Frustrating spins 1/2 on a butterfly with four outer sites

All 8 sites have spin s = 1/2. H = Σ J Sᵢ·Sⱼ over 13 bonds:
J = 1 on 1–3, 1–6, 2–3, 2–8, 3–5, 3–7, 4–6, 4–8
J = x on 1–2, 1–4, 1–5, 2–4, 2–7
As x rises from 0, bound the first point x* at which the ground state's total spin changes.

Bounds are rounded outwards (lower ones down, upper ones up), and the intercepts and slopes of the states' lines are rounded up. Percentages come from the printed bounds.

Write H = A + xB. For x ≤ 0, Lieb–Mattis applies to the sublattices {1,2,4,5,7} and {3,6,8}, of spins 5×1/2 = 5/2 and 3×1/2 = 3/2, so S = 1. Let E be the lowest energy with S = 1, and F that of the other 4 sectors. Certified diagonalization (<0.1 s) gives, at x = 0:
S | multiplets | energy ≥ | slope ⟨B⟩ ≤
0 | 14 | −2.829 | 0.226
1 | 28 | −3.288 | 1.002
2 | 20 | −2.360 | 0.998
3 | 7 | −0.596 | 1.189
4 | 1 | 1.999 | 1.251

Split B into solvable pieces, with S(…) summing spins:
  0.5 S₁·S(2,4,5) ≥ −0.5×(1/2)×(3/2 + 1) = −0.625; likewise S₂·S(1,4,7)
  0.5 S₁·S(4,5) ≥ −0.5×(1/2)×(1 + 1) = −0.5; likewise S₂·S(4,7)
Pairs in several pieces get their full J: 2×0.5 = 1 on 1–2, 1–4, 1–5 (and pairs equivalent by symmetry). So B ≥ −2×0.625 − 2×0.5 = −2.25. By Weyl, F ≥ −2.829 − 2.25x while E's state at x = 0 gives E ≤ −3.287 + 1.002x, so x* ≥ 0.458/3.252 ≥ 0.140.

E and F are concave, so they lie above their chords and below their states' lines ⟨A⟩ + x⟨B⟩. The spin holds while one of E's lines is under F's chords, and has changed once one of F's lines is under E's chords. A coarse scan first finds the spin changed at x = 1, so start there.
x = 1: E ≥ −3.112 with line −2.175 − 0.936x, and F ≥ −3.262 (S = 0) with line −2.227 − 1.033x.
  −3.287 + 1.002x minus F's chord is −0.458 at 0 and 0.977 at 1, so x* ≥ 1×0.458/1.435 ≥ 0.31.
  −2.227 − 1.033x minus E's chord is 1.061 at 0 and −0.148 at 1, so x* ≤ 1×1.061/1.209 ≤ 0.88.
x = 0.5: E ≥ −2.843 with line −3.199 + 0.715x, and F ≥ −2.795 (S = 0) with line −2.423 − 0.742x.
  [0, 0.5] is safe: at worst, at 0.5, −2.841 < −2.795.
  −3.199 + 0.715x minus F's chord is −0.0465 at 0.5 and 0.778 at 1, so x* ≥ 0.5 + 0.5×0.0465/0.8245 ≥ 0.52.
  −2.227 − 1.033x minus E's chord is 0.0995 at 0.5 and −0.148 at 1, so x* ≤ 0.5 + 0.5×0.0995/0.2475 ≤ 0.71.
x = 0.6: E ≥ −2.778 with line −3.125 + 0.58x, and F ≥ −2.876 (S = 0) with line −2.358 − 0.861x.
  −3.199 + 0.715x minus F's chord is −0.0465 at 0.5 and 0.106 at 0.6, so x* ≥ 0.5 + 0.1×0.0465/0.1525 ≥ 0.5304.
  −2.423 − 0.742x minus E's chord is 0.049 at 0.5 and −0.0902 at 0.6, so x* ≤ 0.5 + 0.1×0.049/0.1392 ≤ 0.5353.
x = 0.533: E ≥ −2.82 with line −3.1798 + 0.6753x, and F ≥ −2.8201 (S = 0) with line −2.3987 − 0.7904x.
  −3.1798 + 0.6753x minus F's chord is −0.04715 at 0.5 and 0.0002349 at 0.533, so x* ≥ 0.5 + 0.033×0.04715/0.0473849 ≥ 0.5328.
  −2.3987 − 0.7904x minus E's chord is 0.0000168 at 0.533 and −0.09494 at 0.6, so x* ≤ 0.533 + 0.067×0.0000168/0.0949568 ≤ 0.5331.

So 0.5328 ≤ x* ≤ 0.5331. The width is 0.056% of the lower end, and Weyl's bound reached 26% of that end. To first order in x, S = 0 would cross at (−2.829 + 3.288)/(1.002 − 0.226) ≈ 0.591. Classical spins start to cant near 0.333. Further diagonalization finds a ground state with S = 0 at x = 0.535, 1, 1.5 and 2; S = 1 at x = 3, 5 and 10.